Which solvable potential comes closest to the Hellmann pseudopotential in two dimensions?

In the continuum in two dimensions, H = −½∇² + V(r) in atomic units, with V(r) = −1/r + 2e^(−r)/r. With n radial nodes, bound the levels (n = 0, m = 0), (n = 1, m = 0), (n = 0, |m| = 2) and (n = 1, |m| = 1) by pointwise comparison with solvable potentials. Errors, in brackets, are relative to the binding energy.

Bounds are rounded outwards (lower ones down, upper ones up). Errors and the gap come from the printed numbers.

Let U be V plus the centrifugal term. If U − W ≥ c everywhere, min–max puts each level above c plus W's level, and U − W ≤ c puts it below. Each c is proved in interval arithmetic, for rounded parameters. Only some of the forms tried are listed. On each side the last is the best, leaving aside any that barely improves on a simpler one. Errors are measured from the middle of the node count's interval.

For n = 0, m = 0, U = −1/r + 2e^(−r)/r − 0.125/r², and a validated node count gives −0.2150 < E < −0.2149.
- The Coulomb form, W = ½[s(s − 1)/r² − b/r], has the level ½[−b²/(2n + 2s)²]. With s = 0.5 and b = 0.264: W = −0.125/r² − 0.132/r and U − W ≥ −0.2995, tightest at r ≈ 1.9. Adding ½[−(0.264/1)²] ≈ −0.0348 gives E ≥ −0.335 (56%).
- The Pöschl–Teller form, W = ½[α²s(s − 1)/sinh²(αr) − α²b(b + 1) sech²(αr)], has the level ½[−α²(b − s − 2n)²] if b > s + 2n. With α = 0.23, s = 0.5 and b = 3.09: W = −0.0066125/sinh²(0.23r) − 0.334277745 sech²(0.23r) and U − W ≥ −0.0947, tightest at r ≈ 2.1 and 7.3. Adding ½[−(0.23·2.59)²] ≈ −0.1774 gives E ≥ −0.273 (27%).
- From below, the search found no gain from moving s away from 0.5 in the Coulomb form.
- The pseudoharmonic form, W = ½[s(s − 1)/r² + b²r²], has the level ½[b(4n + 2s + 1)]. With s = 1.15 and b = 0.146: W = 0.08625/r² + 0.010658r² and U − W ≤ −0.4159, tightest at r ≈ 0.52 and 3.4. Adding ½[0.146·3.3] ≈ 0.2409 gives E ≤ −0.175 (19%).
- Pöschl–Teller, with α = 0.22, s = 1.18 and b = 4.01: W = 0.00514008/sinh²(0.22r) − 0.48618042 sech²(0.22r) and U − W ≤ 0.0001, tightest at r ≈ 0.61, 3.1 and ∞. Adding ½[−(0.22·2.83)²] ≈ −0.1938 gives E ≤ −0.193 (10%).
- Kratzer, with s = 2.02 and b = 2.73: W = 1.0302/r² − 1.365/r and U − W ≤ 0.03, tightest at r ≈ 1.7 and 5.5. Adding ½[−(2.73/4.04)²] ≈ −0.2283 gives E ≤ −0.198 (7.9%).
The gap is 35%. This is how far the two best curves lie from U:
r | 0.87 | 1.8 | 3.2 | 5 | 7.4
probability inside r | 2% | 15% | 51% | 85% | 98%
Pöschl–Teller, below | 0.227 | 0.004 | 0.009 | 0.006 | 0.00002
Kratzer, above | 0.174 | 0.0001 | 0.003 | 0.001 | 0.002

For n = 1, m = 0, U = −1/r + 2e^(−r)/r − 0.125/r², and a validated node count gives −0.08170 < E < −0.08169.
- Pöschl–Teller, with α = 0.21, s = 0.5 and b = 3.44: W = −0.0055125/sinh²(0.21r) − 0.33678288 sech²(0.21r) and U − W ≥ −0.08282, tightest at r ≈ 2.0 and 8.7. Adding ½[−(0.21·0.94)²] ≈ −0.019483 gives E ≥ −0.1024 (25%).
- Pseudoharmonic, with s = 1.07 and b = 0.023: W = 0.03745/r² + 0.0002645r² and U − W ≤ −0.12236, tightest at r ≈ 12. Adding ½[0.023·7.14] ≈ 0.08211 gives E ≤ −0.0402 (51%).
- Pöschl–Teller, with α = 0.091, s = 1.09 and b = 6.59: W = 0.00040618305/sinh²(0.091r) − 0.20709994305 sech²(0.091r) and U − W ≤ 0, tightest at r ≈ 8.6 and ∞. Adding ½[−(0.091·3.5)²] ≈ −0.05072 gives E ≤ −0.0507 (38%).
- Kratzer, with s = 1.88 and b = 2.4: W = 0.8272/r² − 1.2/r and U − W ≤ 0.01052, tightest at r ≈ 9.4. Adding ½[−(2.4/5.76)²] ≈ −0.08681 gives E ≤ −0.0762 (6.7%).

For n = 0, |m| = 2, U = −1/r + 2e^(−r)/r + 1.875/r², and a validated node count gives −0.07588 < E < −0.07587.
- Coulomb, with s = 2.5 and b = 1.95: W = 1.875/r² − 0.975/r and U − W ≥ −0.00339, tightest at r ≈ 6.4. Adding ½[−(1.95/5)²] ≈ −0.07605 gives E ≥ −0.0795 (4.8%).
- Pöschl–Teller, with α = 0.17, s = 2.05 and b = 3.09: W = 0.031103625/sinh²(0.17r) − 0.182620545 sech²(0.17r) and U − W ≥ −0.06312, tightest at r ≈ 3.7 and 9.2. Adding ½[−(0.17·1.04)²] ≈ −0.01563 gives E ≥ −0.0788 (3.9%).
- Pseudoharmonic, with s = 2.58 and b = 0.0342: W = 2.0382/r² + 0.00058482r² and U − W ≤ −0.15982, tightest at r ≈ 0.37 and 9.6. Adding ½[0.0342·6.16] ≈ 0.10534 gives E ≤ −0.0544 (28%).
- Pöschl–Teller, with α = 0.11, s = 2.59 and b = 5.81: W = 0.024914505/sinh²(0.11r) − 0.239374905 sech²(0.11r) and U − W ≤ 0.00038, tightest at r ≈ 7.3 and ∞. Adding ½[−(0.11·3.22)²] ≈ −0.06273 gives E ≤ −0.0623 (18%).
- Kratzer, with s = 2.97 and b = 2.56: W = 2.92545/r² − 1.28/r and U − W ≤ 0.01884, tightest at r ≈ 7.2. Adding ½[−(2.56/5.94)²] ≈ −0.09287 gives E ≤ −0.0740 (2.5%).

For n = 1, |m| = 1, U = −1/r + 2e^(−r)/r + 0.375/r², and a validated node count gives −0.06217 < E < −0.06216.
- Coulomb, with s = 1.5 and b = 1.95: W = 0.375/r² − 0.975/r and U − W ≥ −0.00339, tightest at r ≈ 6.4. Adding ½[−(1.95/5)²] ≈ −0.07605 gives E ≥ −0.0795 (28%).
- Pöschl–Teller, with α = 0.17, s = 1.36 and b = 4.1: W = 0.00707472/sinh²(0.17r) − 0.3021495 sech²(0.17r) and U − W ≥ −0.06149, tightest at r ≈ 2.2 and 12. Adding ½[−(0.17·0.74)²] ≈ −0.007913 gives E ≥ −0.0695 (12%).
- Pseudoharmonic, with s = 1.65 and b = 0.0146: W = 0.53625/r² + 0.00010658r² and U − W ≤ −0.09017, tightest at r ≈ 17. Adding ½[0.0146·8.3] ≈ 0.06059 gives E ≤ −0.0295 (53%).
- Pöschl–Teller, with α = 0.066, s = 1.66 and b = 7.77: W = 0.0023862168/sinh²(0.066r) − 0.1484152362 sech²(0.066r) and U − W ≤ 0.00005, tightest at r ≈ 12 and ∞. Adding ½[−(0.066·4.11)²] ≈ −0.03679 gives E ≤ −0.0367 (41%).
- Kratzer, with s = 2.19 and b = 2.36: W = 1.30305/r² − 1.18/r and U − W ≤ 0.00874, tightest at r ≈ 1.3 and 10. Adding ½[−(2.36/6.38)²] ≈ −0.06842 gives E ≤ −0.0596 (4.1%).

By these comparisons, the step from (n = 1, m = 0) up to (n = 0, |m| = 2) is between −0.003 and 0.029, which leaves their order open.